Replacing the long-range repulsion in a C₁₂H₁₂ non-Kekulé diradical with one square by a short-range lower bound

The molecule is C₁₂H₁₂, with the SMILES [CH2]C([CH2])=CC1=CC(=CC=C)C1=C. Its 12 carbons, numbered in that order, have one π orbital each, and the 12 bonds are 1–2–3, 4–5–…–10, 11–12, 2–4, 5–11 and 7–11. The Hamiltonian is H = −t Σ hᵢⱼ + U Σ nᵢ↑nᵢ↓ + Σ Vᵢⱼ(nᵢ − 1)(nⱼ − 1), where hᵢⱼ = Σσ (c†ᵢσ cⱼσ + h.c.) hops along a bond. Here t = 2.4 eV and U = 11.26 eV. The geometry is idealized as flat, with bonds of 1.4 Å, regular rings, radial bonds from the rings and 120° angles in the chains; 1–2–4–5, 2–4–5–11, 11–7–8–9 and 7–8–9–10 are trans. The last sum has each pair of atoms once. At r Å apart, Vᵢⱼ is Ohno's form U/√(1 + (Ur/14.4)²) rounded to 0.01 eV, which at the shortest distances gives 7.59 eV at 1.40 Å, 6.11 eV at 1.98 Å and 5.25 eV at 2.425 Å.

E₀ is the lowest energy of this finite Pariser–Parr–Pople model with 12 π electrons. How much of the repulsion can a short-range model keep, while staying below it as an operator?

Bounds are rounded outwards (lower ones down, upper ones up), and the uniform repulsion W is rounded down. Errors come from the printed numbers.

Up to one-body terms the repulsion is ½Σᵢⱼ Vᵢⱼnᵢnⱼ, with Vᵢᵢ = U. Some of its rows are:
atom 1: 11.26, 7.59, 5.25, 5.25, 3.67, 3.08, 2.50, 2.03, 1.87, 1.59, 2.79, 2.44
atom 2: 7.59, 11.26, 7.59, 7.59, 5.25, 4.30, 3.24, 2.50, 2.28, 1.87, 3.60, 2.93
atom 3: 5.25, 7.59, 11.26, 5.25, 4.68, 4.70, 3.31, 2.61, 2.50, 2.03, 3.30, 2.61
atom 4: 5.25, 7.59, 5.25, 11.26, 7.59, 4.99, 3.98, 2.91, 2.50, 2.03, 4.99, 3.98
atom 5: 3.67, 5.25, 4.68, 7.59, 11.26, 7.59, 6.11, 3.98, 3.24, 2.50, 7.59, 4.99
atom 6: 3.08, 4.30, 4.70, 4.99, 7.59, 11.26, 7.59, 4.99, 4.30, 3.08, 6.11, 3.98

Put xᵢ = nᵢ − 1, so that Σxᵢ = 0; all eigenvalues below are on such neutral vectors. If V − W is positive semidefinite on them, dropping ½x·(V − W)x can only lower the energy. This is Onsager's argument, and it leaves the repulsion W and a one-body potential. The simpler model's ground state, tried in the full H, also gives an upper bound. A uniform on-site W can be as large as V's least eigenvalue, 1.670 eV, whose charge pattern is (0.03, −0.15, 0.03, 0.25, −0.48, 0.34, −0.47, 0.23, −0.11, 0.02, 0.50, −0.19). With W = 1.66 eV, the dropped term's mean in H's numerical ground state is spread over V's eigenvectors as follows.

eigenvalue v | ⟨x²⟩ along it | ½(v − 1.66)⟨x²⟩
1.670 | 0.6707 | 0.003
2.139 | 0.6005 | 0.144
2.611 | 0.5488 | 0.261
3.168 | 0.5036 | 0.380
3.501 | 0.5173 | 0.476
5.072 | 0.3217 | 0.549
5.999 | 0.2426 | 0.526
7.076 | 0.1951 | 0.528
8.780 | 0.1847 | 0.658
14.920 | 0.0805 | 0.534
21.080 | 0.0453 | 0.440

A small semidefinite program then chooses, for each of three ranges, a W that is positive semidefinite on neutral vectors and makes that mean nearly least, and V − W ⪰ 0 is checked exactly after rounding. The longest-ranged W is not shown. The table has each entry where some W isn't 0.

atom or pair | V | W on-site | W up to one bond
1 | 11.26 | 6.07 | 5.06
2 | 11.26 | 0.22 | 4.65
3 | 11.26 | 5.29 | 5.46
4 | 11.26 | 3.18 | 4.50
5 | 11.26 | 0.99 | 3.06
6 | 11.26 | 2.48 | 3.78
7 | 11.26 | 0.94 | 3.25
8 | 11.26 | 2.89 | 3.80
9 | 11.26 | 0.78 | 4.62
10 | 11.26 | 5.33 | 6.56
11 | 11.26 | 0.55 | 2.75
12 | 11.26 | 4.61 | 5.78
1–2 | 7.59 | 0 | 1.56
2–3 | 7.59 | 0 | 1.93
2–4 | 7.59 | 0 | 1.32
4–5 | 7.59 | 0 | 1.14
5–6 | 7.59 | 0 | 0.58
5–11 | 7.59 | 0 | 0.56
6–7 | 7.59 | 0 | 0.85
7–8 | 7.59 | 0 | 1.02
7–11 | 7.59 | 0 | 0.48
8–9 | 7.59 | 0 | 0.83
9–10 | 7.59 | 0 | 2.20
11–12 | 7.59 | 0 | 1.03

Each interacting model's energy is certified by Barta's inequality in Lieb's cone of spin-reflection-positive states, in about 5.1 s. The best determinant found, with Sᶻ = 1, gives −22.473 eV, which is 1.418 eV above the last row's upper bound. Errors are measured from that bound, as shares of this correlation energy.

W | largest eigenvalue of V − W | dropped term's mean in H's state | Σ⟨nᵢ↑nᵢ↓⟩ in the simpler model | E₀ ≥ | E₀ ≤ | lower bound's error
none (Hartree) | 21.08 | 7.745 | degenerate | −33.712 | – | 693%
uniform on-site | 19.42 | 4.499 | 2.47 | −29.342 | −22.610 | 384%
on-site | 18.38 | 3.032 | 2.24 | −27.501 | −23.102 | 255%
up to one bond | 13.94 | 1.569 | 2.12 | −25.654 | −23.650 | 124%
up to two bonds | 9.08 | 0.721 | 2.04 | −24.668 | −23.825 | 55%
all of V | 0.00 | 0.000 | 1.96 | −23.892 | −23.891 | –

Cutting V off in the fluctuations x, while keeping the one-body potential, isn't safe. Taking U alone or U and the bonds' Vᵢⱼ as W leaves least eigenvalues of −9.59 and −10.89 eV in V − W, and gives energies of about −13.943 and −30.886 eV, the first of which is above E₀.